The third electron miniband of an InGaAs-based superlattice with four layers in 14.3 nm

At zero in-plane momentum, an electron's envelope u(z) has H = −(d/dz) p (d/dz) + V, with p = (38.1/m) meV nm² for a relative mass m. These model layers repeat without end:

layer | material | d (nm) | V (meV) | m
1 | In0.52Al0.48As | 0.8 | 520 | 0.075
2 | In0.53Ga0.47As | 7 | 0 | 0.043
3 | In0.52Al0.48As | 1.5 | 520 | 0.075
4 | InP | 5 | 240 | 0.08

Enclose miniband 3 for all Bloch vectors, in meV.

All bounds are rounded outwards (lower ones down, upper ones up). Widths, gaps and percentages come from the printed bounds.

A free (Neumann) cut lets u jump, so it can only lower the levels. A hard (Dirichlet) one forces u = 0, and can only raise them. Neither leaves any dependence on the Bloch vector. Cutting all four interfaces leaves boxes with levels V + p(jπ/d)², from j = 0 if free and j = 1 if hard. Here p ≈ 508.00, 886.05, 508.00, 476.25 and pπ²/d² ≈ 7834.0, 178.47, 2228.3, 188.02. Rounded outwards, the free levels start 0, 178, 240, 428 and the hard ones 179, 429, 714, 993.

Cutting through the middles of layers 1 and 3 leaves two wells.

between layers | lowest free levels ≥ | lowest hard levels ≤
1 and 3 | 50.1, 251.5, 663.9 | 114.5, 464.7, 1065.3
3 and 1 | 280.6, 455.8 | 370.3, 759.6

Sorted, these put miniband 3 in [280.6, 464.7] and miniband 4 above 455.8, which doesn't separate them.

Each level is certified by a count. A layer's solution with end values u and w gives ⟨H − E⟩ = a(u² + w²) − 2buw, where q = √(|E − V|/p), a = pq cot qd and b = pq/sin qd (hyperbolic if E < V). Adding these forms gives an exact Schur complement, a cyclic matrix in which neighbouring interfaces couple by −b (the last by +b if u is antiperiodic). So the levels below E number Σ ⌊qd/π⌋, over layers with E > V, plus that matrix's negative pivots (Wittrick–Williams).

By Floquet theory the bottom of miniband 3 is the third periodic level. At E = 334.5, with p and q unrounded in the later columns:

layer | E − V | q | qd | a | b
1 | −185.5 | 0.6043 | 0.483 | 683.71 | 610.92
2 | 334.5 | 0.6144 | 4.301 | 237.53 | −593.97
3 | −185.5 | 0.6043 | 0.906 | 426.70 | 296.38
4 | 94.5 | 0.4454 | 2.227 | −163.44 | 267.80

From the interface before layer 1, the diagonal is 520.27, 921.24, 664.23, 263.26 and the corner entry −267.80. These rounded entries have pivots 520, 204, −1066, 0.64, of the same signs as the exact ones, so the count is 1 + 1 = 2 and the bottom is above 334.5.

The top of miniband 3 is the third antiperiodic level. At E = 400.4:

layer | E − V | q | qd | a | b
1 | −119.6 | 0.4852 | 0.388 | 666.58 | 619.33
2 | 400.4 | 0.6722 | 4.706 | 4.03 | −595.64
3 | −119.6 | 0.4852 | 0.728 | 396.46 | 310.52
4 | 160.4 | 0.5803 | 2.902 | −1130.02 | 1163.33

From the interface before layer 1, the diagonal is −463.44, 670.61, 400.49, −733.56 and the corner entry 1163.33. These rounded entries have pivots −463, 1498, 164, −4.3, of the same signs as the exact ones, so the count is 1 + 2 = 3 and the top is below 400.4.

Bisecting on the same count gives the levels for each choice of cut:

cut at | bottom ≥ | top ≤ | excess over the last row's width | time
every interface | 240 | 714 | 621% | –
every barrier | 280.6 | 464.7 | 180% | 0.3 s
middle of layer 1 only | 306 | 417 | 69% | 59 ms on average
middle of layer 2 only | 330.5 | 400.5 | 6.4% | –
middle of layer 3 only | 329.1 | 402.5 | 12% | –
middle of layer 4 only | 328 | 538 | 219% | –
no cut | 334.56 | 400.34 | – | 57 ms

With no cut, the bottom is also at most 334.57 and the top at least 400.33, so the width lies in [65.76, 65.78]. Miniband 2 ends in [299.95, 299.96], so the gap below lies in [34.60, 34.62]. Miniband 4 starts in [540.75, 540.76], so the gap above lies in [140.41, 140.43].